Exactly solvable pieces for the SU(4) Heisenberg model on the Cairo pentagonal lattice, J = (1, 2/3)

SU(4) spins, each with four colours, sit on the infinite Cairo pentagonal lattice (the dual of the tiling 3².4.3.4). Its 2D cell has six sites (A1, A2, B1 to B4), and B2(0,−1) is B2 shifted by (0,−1) cells. Each cell's ten bonds form two symmetry classes:
class 1, J₁ = 1: A1–B1, A1–B2(0,−1), A1–B3, A1–B4, A2–B1(1,0), A2–B2, A2–B3, A2–B4(1,1) (making a connected net)
class 2, J₂ = 2/3: B1–B2, B3–B4(1,0) (making dimers)
H = Σ J Pᵢⱼ counts each bond once, and Pᵢⱼ swaps two sites' colours. Bound the ground-state energy per site, e.

Decimal bounds are rounded outwards (lower ones down, upper ones up). Gaps and percentages come from the printed numbers.

Let pₖ be the mean of ⟨P⟩ over class k. The classes have 4/3 and 1/3 bonds per site, so e = (4/3)p₁ + (2/9)p₂. An operator inequality on a small piece, averaged over its symmetry copies, constrains p₁ and p₂ in any state. Minimizing e under such constraints gives a lower bound. A piece's sites are numbered as listed. The sum C of all swaps within a set equals Σ (column − row) over the boxes of its Young diagram, which has at most four rows, and subsets' diagrams combine by the Littlewood–Richardson rule. Diagrams are given by row lengths, in the order of the C terms.

Single bonds allow −1 ≤ p₁, p₂ ≤ 1, so e ≥ −14/9, with the optimum p = (−1, −1).

Stars.
(a) On the four-arm star {A1, B1, B3, B4, B2(0,−1)}, P₁₂+P₁₃+P₁₄+P₁₅ = C(1…5) − C(2…5) has minimum −3, at [2,1³] [2,1,1] (C = −5, −2), and next −2, for example at [2,2,1] [2,2] (C = −2, 0). Its four bonds of class 1 give 4p₁ ≥ −3, which the last optimum's −4 violates.
By p₂ ≥ −1 and (a), e = (2/9)p₂ + (1/3)(4p₁) ≥ −2/9 − 1 = −11/9, now at p = (−3/4, −1).

Trial states give upper bounds.
A group of n sites, antisymmetrized in n colours, has P = −1 inside. Between groups of n and m sites with s colours in common, ⟨P⟩ = s/(nm).
Colour {A1, B1, B4} with 1,2,3 and {A2, B2, B3} with 1,2,4, and repeat in every cell. Then p₁ = (4 × (−1) + 4 × 2/9)/8 = −7/18 and p₂ = 2/9, so e ≤ −38/81 < −0.4691.
Colour {A1, B3, B4, B2(0,−1)} with 1,2,3,4, {A2, B2, A1(0,1), B1(0,1)} with 1,2,3,4 and {B1, A2(−1,0), B3(−1,0), B4(0,1)} with 1,2,3,4, and repeat by (1,1) and (1,−1). Then p₁ = (9 × (−1) + 7 × 1/4)/16 = −29/64 and p₂ = 1/4, so e ≤ −79/144 < −0.5486.
Random colours have e = 7/18, and the second state gains 15/16 on that.

Each row keeps the pieces above it, except in the last column. Gaps run from the exact fractions above to the −79/144 of the second state, relative to that gain.
pieces added | inequalities kept for these pieces (the strongest for each left side) | e ≥ | gap | e ≥ from these and single bonds
single bonds | 4 | −1.5556 | 107% | −1.5556
stars | 3 | −1.2223 | 72% | −1.2223
Of the inequalities kept in all rows together, two aren't printed above, as no bound in the table needs them.

So −1.2223 ≤ e ≤ −0.5486. The second state leaves slack 5/4 in p₂ ≥ −1 and 19/16 in (a). Multiplied by 2/9 and 1/3, that is 41% and 59% of the gap of 97/144. With e ≤ −79/144, the inequalities above force −0.750 ≤ p₁ ≤ −0.244. Separable pairs have p₁ ≥ 0, so there are entangled bonds in class 1.

With unweighted pieces alone, the bound depends on the number of colours as follows:
colours | inequalities that decide | e ≥
2 | 2p₁ + p₂ ≥ −1 (three-arm star); 4p₁ ≥ −1 (four-arm star) | −4/9
3 | 2p₁ + p₂ ≥ −2 (three-arm star); 4p₁ ≥ −2 (four-arm star) | −8/9
4 | p₂ ≥ −1 (bond); 4p₁ ≥ −3 (four-arm star) | −11/9
5, 6 or 8 | p₁ ≥ −1 (bond); p₂ ≥ −1 (bond) | −14/9